Ground-state bootstrap of three planar rotors with cosine coupling

The angles φⱼ have period 2π, and nⱼ = −i ∂/∂φⱼ has no cut-off. H = n₁² + n₂² + n₃² + V, with
  V = cos φ₁ + cos φ₂ + cos(φ₁ + φ₃) + 2 cos(φ₁ − φ₂) − 4 cos(φ₂ − φ₃).
Bound the ground energy E₀ on both sides.

Bounds are rounded outwards (lower ones down, upper ones up). Gaps and growth factors come from the printed numbers.

The ground state is invariant under (φ₁, φ₂, φ₃) → (−φ₁, −φ₂, −φ₃). For an angle θ, write i[H, θ] = 2κm with [θ, m] = i, and V′ = i[m, V]. The stationarity of m sin tθ is the recursion 2κt⟨m cos tθ m⟩ = ⟨V′ sin tθ⟩ − ½κt³⟨cos tθ⟩. For instance, at t = 1:
  θ = φ₁ + φ₃: κ = 2, m = 0.5n₁ + 0.5n₃, V′ = −0.5 sin φ₁ − sin(φ₁ + φ₃) − sin(φ₁ − φ₂) − 2 sin(φ₂ − φ₃)
    ⟨m cos θ m⟩ = (−2 − ⟨cos φ₃⟩ + 4⟨cos(φ₁ + φ₂)⟩ − 4⟨cos(φ₁ + φ₃)⟩ − 2⟨cos(φ₂ + φ₃)⟩ + ⟨cos(2φ₁ + φ₃)⟩ + 2⟨cos(2φ₁ + 2φ₃)⟩ + 2⟨cos(2φ₁ − φ₂ + φ₃)⟩ − 4⟨cos(φ₁ − φ₂ + 2φ₃)⟩)/16
  θ = φ₁: κ = 1, m = n₁, V′ = −sin φ₁ − sin(φ₁ + φ₃) − 2 sin(φ₁ − φ₂)
    ⟨m cos θ m⟩ = −0.25 − 0.25⟨cos φ₁⟩ − 0.5⟨cos φ₂⟩ − 0.25⟨cos φ₃⟩ + 0.25⟨cos 2φ₁⟩ + 0.25⟨cos(2φ₁ + φ₃)⟩ + 0.5⟨cos(2φ₁ − φ₂)⟩
  θ = φ₁ − φ₂: κ = 2, m = 0.5n₁ − 0.5n₂, V′ = −0.5 sin φ₁ + 0.5 sin φ₂ − 0.5 sin(φ₁ + φ₃) − 2 sin(φ₁ − φ₂) − 2 sin(φ₂ − φ₃)
    ⟨m cos θ m⟩ = (−4 − ⟨cos φ₁⟩ − ⟨cos φ₂⟩ + 4⟨cos(φ₁ − φ₃)⟩ − 4⟨cos(φ₁ − φ₂)⟩ − ⟨cos(φ₂ + φ₃)⟩ + ⟨cos(2φ₁ − φ₂)⟩ + ⟨cos(φ₁ − 2φ₂)⟩ + ⟨cos(2φ₁ − φ₂ + φ₃)⟩ + 4⟨cos(2φ₁ − 2φ₂)⟩ − 4⟨cos(φ₁ − 2φ₂ + φ₃)⟩)/16

For a real periodic F, H is the local energy ε = (H exp F)/exp F plus a positive form in the operators ∂ⱼ − ∂ⱼF. Take
  F = −0.2 cos φ₁ − 0.2 cos φ₂ − 0.2 cos(φ₁ + φ₃) − 0.4 cos(φ₁ − φ₂) + 0.8 cos(φ₂ − φ₃)
  ∂₁F = 0.2 sin φ₁ + 0.2 sin(φ₁ + φ₃) + 0.4 sin(φ₁ − φ₂)
  ∂₂F = 0.2 sin φ₂ − 0.4 sin(φ₁ − φ₂) − 0.8 sin(φ₂ − φ₃)
  ∂₃F = 0.2 sin(φ₁ + φ₃) + 0.8 sin(φ₂ − φ₃)
  ε = −0.88 + 0.72 cos φ₁ + 0.72 cos φ₂ + 0.12 cos φ₃ + 0.02 cos 2φ₁ + 0.16 cos(φ₁ + φ₂) + 0.6 cos(φ₁ + φ₃) + 0.32 cos(φ₁ − φ₃) + 1.2 cos(φ₁ − φ₂) + 0.02 cos 2φ₂ − 0.08 cos(φ₂ + φ₃) − 2.4 cos(φ₂ − φ₃) + 0.04 cos(2φ₁ + φ₃) + 0.08 cos(2φ₁ − φ₂) + 0.08 cos(φ₁ − 2φ₂) − 0.16 cos(2φ₂ − φ₃) + 0.04 cos(2φ₁ + 2φ₃) + 0.08 cos(2φ₁ − φ₂ + φ₃) + 0.16 cos(2φ₁ − 2φ₂) − 0.16 cos(φ₁ − φ₂ + 2φ₃) − 0.32 cos(φ₁ − 2φ₂ + φ₃) + 0.64 cos(2φ₂ − 2φ₃)
A sum of squares proves ε ≥ −4.5, so E₀ ≥ −4.5.

At level L, an operator O combines products of up to L of V's exponentials, and of up to L − 1 with one nⱼ. Every state has ⟨O†O⟩ ≥ 0, and the ground state is stationary and has ⟨O†[H, O]⟩ ≥ 0 too. The least and greatest ⟨H⟩ that they allow bound E₀, by exactly checked semidefinite duals. The gap is from the lower bound to the best trial energy, relative to the energy gained from V, −E₀ ≈ 3.32.

L | operators | lower, from ⟨O†O⟩ alone | lower | upper | gap | seconds
1 | 14 | −3.82 | −3.68 | none | 0.11 | 0.1
2 | 82 | −3.371 | −3.337 | −2.13 | 0.0048 | 17

Trial states give E₀ ≤ −2.96 (a product state) and E₀ ≤ −3.321 (all |nⱼ| ≤ 9). With constraints left out at level 2:

restriction | lower | distance from the best trial energy grows by
no new operator uses φ₁ + φ₃ | −3.366 | ×2.8
no new operator uses φ₁ | −3.343 | ×1.4
no new operator uses φ₁ − φ₂ | −3.387 | ×4.1

The constraints bound other means too. The last two columns are uncertified.

mean of | certified at level 2, with ⟨H⟩ ≤ the trial energy | an optimum of ⟨O†O⟩ ≥ 0 at level 1 | product state
cos(φ₁ − φ₂) | [−0.645, −0.564] | −0.64 | −0.60
cos(φ₁ + φ₃) | [−0.51, −0.37] | −0.53 | −0.58
cos(φ₂ − φ₃) | [0.740, 0.761] | 0.76 | 0.70
cos φ₁ | [−0.28, 0.54] | 0.35 | 0.70

Second-order perturbation theory gives −6.25, which is provably too low. The harmonic approximation min V + ½Σω, with min V ≈ −7 and ω ≈ 1.27, 2.61, 4.42, gives −2.85, which is provably too high.